A spin-6 Bose gas with collision energies 0, 9, 1, 0, 2, 4, 4: bounds for all particle numbers

N bosons of spin f = 6 share one spatial mode, so each has 13 states. With n_F the number of pairs of total spin F = 0, 2, 4, 6, 8, 10, 12,
H = 9 n₂ + n₄ + 2 n₈ + 4 n₁₀ + 4 n₁₂.
Bound the ground-state energy E_N for every N, and the energy per pair e = lim 2E_N/N².

Bounds are rounded outwards (lower ones down, upper ones up), and the certificate's constant and x_F terms down. Gaps and percentages come from the printed numbers, and pair fractions are rounded to sum to 1.

The energy per pair is linear in the fractions x_F of pairs with each F, and any condensate bounds it from above. In one Zeeman state the x_F are squared Clebsch–Gordan coefficients, and the energies are about 4 for |6⟩, 4 for |5⟩, 3.323 for |4⟩, 2.599 for |3⟩, 2.536 for |2⟩, 3.651 for |1⟩ and 3.163 for |0⟩. The lowest has x = (0, 0, 490/2431, 504/3553, 36/247, 1320/7429, 2475/7429). Among all superpositions of two Zeeman states, the following have the two lowest interior minima. The state √p |6⟩ + √(1 − p) |−3⟩ has 4 p² + (5876/2261) (1 − p)² + (7015/4199) p(1 − p), which is at most 1.968 at p = 0.358. The state √p |6⟩ + √(1 − p) |−2⟩ has 4 p² + (6166/2431) (1 − p)² + (554/221) p(1 − p), which is at most 2.128 at p = 0.318. Varying all 13 amplitudes gives e ≤ 1.946, with x ≈ (0, 0.0002, 0.0997, 0.3413, 0.1955, 0.0670, 0.2963).

For k = 1, …, 12, the rank-k multipole's square, N + 2 Σ R_k(F) n_F with the 6j symbol R_k(F) = 13{6 6 F; 6 6 k}, isn't negative. So G_k = Σ R_k(F) x_F ≥ −1/(N − 1), which tends to 0. Minimizing over the x_F under such conditions bounds e from below. Start from e ≥ 0 at x₀ = 1, and each time impose the violated one that gains most. Only the closest runners-up are named, and bounds come from the unrounded minima.
1. G₁ = (−42 x₀ − 39 x₂ − 32 x₄ − 21 x₆ − 6 x₈ + 13 x₁₀ + 36 x₁₂)/42 is −1 there. Imposing G₁ ≥ 0 gives e ≥ 1.473, at x₆ = 12/19 and x₁₂ = 7/19. In its place, G₇ (which was −1.0) would give 0.867, G₅ (which was −1.0) would give 0.280 and G₃ (which was −1.0) would give no gain.
2. G₇ = (−106590 x₀ + 36822 x₂ − 6935 x₄ − 8145 x₆ + 8145 x₈ + 29425 x₁₀ + 1089 x₁₂)/106590 is −0.0445 there. Imposing G₇ ≥ 0 gives e ≥ 1.712, at x₆ ≈ 0.572, x₁₀ ≈ 0.148 and x₁₂ ≈ 0.280. In its place, G₈ (which was −0.21) would give 1.684, G₅ (which was −0.075) would give 1.672 and G₄ (which was −0.092) would give 1.567.
3. G₈ = (49742 x₀ − 23902 x₂ + 17461 x₄ − 16485 x₆ + 18657 x₈ + 6193 x₁₀ + 121 x₁₂)/49742 is −0.170 there. Imposing G₈ ≥ 0 gives e ≥ 1.796, at x₆ ≈ 0.383, x₈ ≈ 0.336, x₁₀ ≈ 0.003 and x₁₂ ≈ 0.278. In its place, G₅ (which was −0.023) would give 1.772.
4. G₅ = (−5236 x₀ − 578 x₂ + 2320 x₄ − 903 x₆ − 930 x₈ + 1749 x₁₀ + 484 x₁₂)/5236 is −0.0990 there. Imposing G₅ ≥ 0 gives e ≥ 1.927, at x₄ ≈ 0.1037, x₆ ≈ 0.3463, x₈ ≈ 0.1881, x₁₀ ≈ 0.0569 and x₁₂ ≈ 0.3050. In its place, G₂ (which was −0.040) would give 1.843.
5. G₄ = (47124 x₀ + 17136 x₂ − 17297 x₄ − 12600 x₆ + 16542 x₈ − 1584 x₁₀ + 9801 x₁₂)/47124 is −0.0031 there. Imposing G₄ ≥ 0 gives e ≥ 1.932, at x₄ ≈ 0.106, x₆ ≈ 0.340, x₈ ≈ 0.194, x₁₀ ≈ 0.054 and x₁₂ ≈ 0.306.
All 12 now hold. As Σ x_F = 1,
9 x₂ + x₄ + 2 x₈ + 4 x₁₀ + 4 x₁₂ ≥ 1.9321 + 1.714 G₁ + 2.66 G₇ + 2.565 G₅ + 1.608 G₄ + 3.3989 x₀ + 7.4389 x₂,
so for every N, 1.9321 N(N − 1) − 8.547 N ≤ 2E_N ≤ 1.946 N(N − 1). This certificate is rounded.

Unrounded, the best condensate has, for k ≤ 8, G₁ ≈ 2.1×10⁻⁵, G₂ ≈ 0.058, G₃ ≈ 0.29, G₄ ≈ 0.00022, G₅ ≈ 0.00032, G₆ ≈ 0.072, G₇ ≈ 0.0040, G₈ ≈ 0.0042. With its energy rounded up to 1.946, the excess of 0.0139 over 1.9321 comes from the certificate's terms (multiplier times value in the unrounded state), led by 2.66·0.00396 for G₇ (76%), 7.4389·0.000161 for x₂ (9%), 2.565·0.000317 for G₅ (6%) and 1.608·0.000215 for G₄ (2%). The other 7% is rounding and smaller terms.

Any q of the bosons have at least the q-particle ground energy, so that energy per pair also bounds e. It can be taken for the plain H, or after subtracting the best multiples of the G_k.
q | levels | e ≥, plain | e ≥, with G_k | gap | time
2 | 7 | 0.000 | 1.932 | 1.3% | <1 ms
3 | 25 | 0.000 | 1.932 | 1.3% | 0.1 s
4 | 86 | 0.988 | 1.932 | 1.3% | 0.3 s
6 | 676 | 1.190 | 1.932 | 1.3% | 2 s
Gaps are shares of 272/91 − 1.946, the gain over the mean pair energy. So 1.932 ≤ e ≤ 1.946. With the energy capped at that upper bound, the linear program proves that the optimal condensate has x₀ ≤ 0.004 and a spin per boson, √(42 G₁), of at most 0.58.

At finite N, the bounds on E_N are:
N | ≥ (same certificate) | ≥ (linear program at this N) | ≤ (diagonalization) | ≤ (condensate)
4 | −5.6 | 2.9 | 6.0 | 11.7
5 | −2.1 | 7.5 | 11.9 | 19.5
6 | 3.3 | 14.1 | 17.9 | 29.2
8 | 19.9 | 32.6 | 41.6 | 54.5
9 | 31.0 | 45.0 | 53.4 | 70.1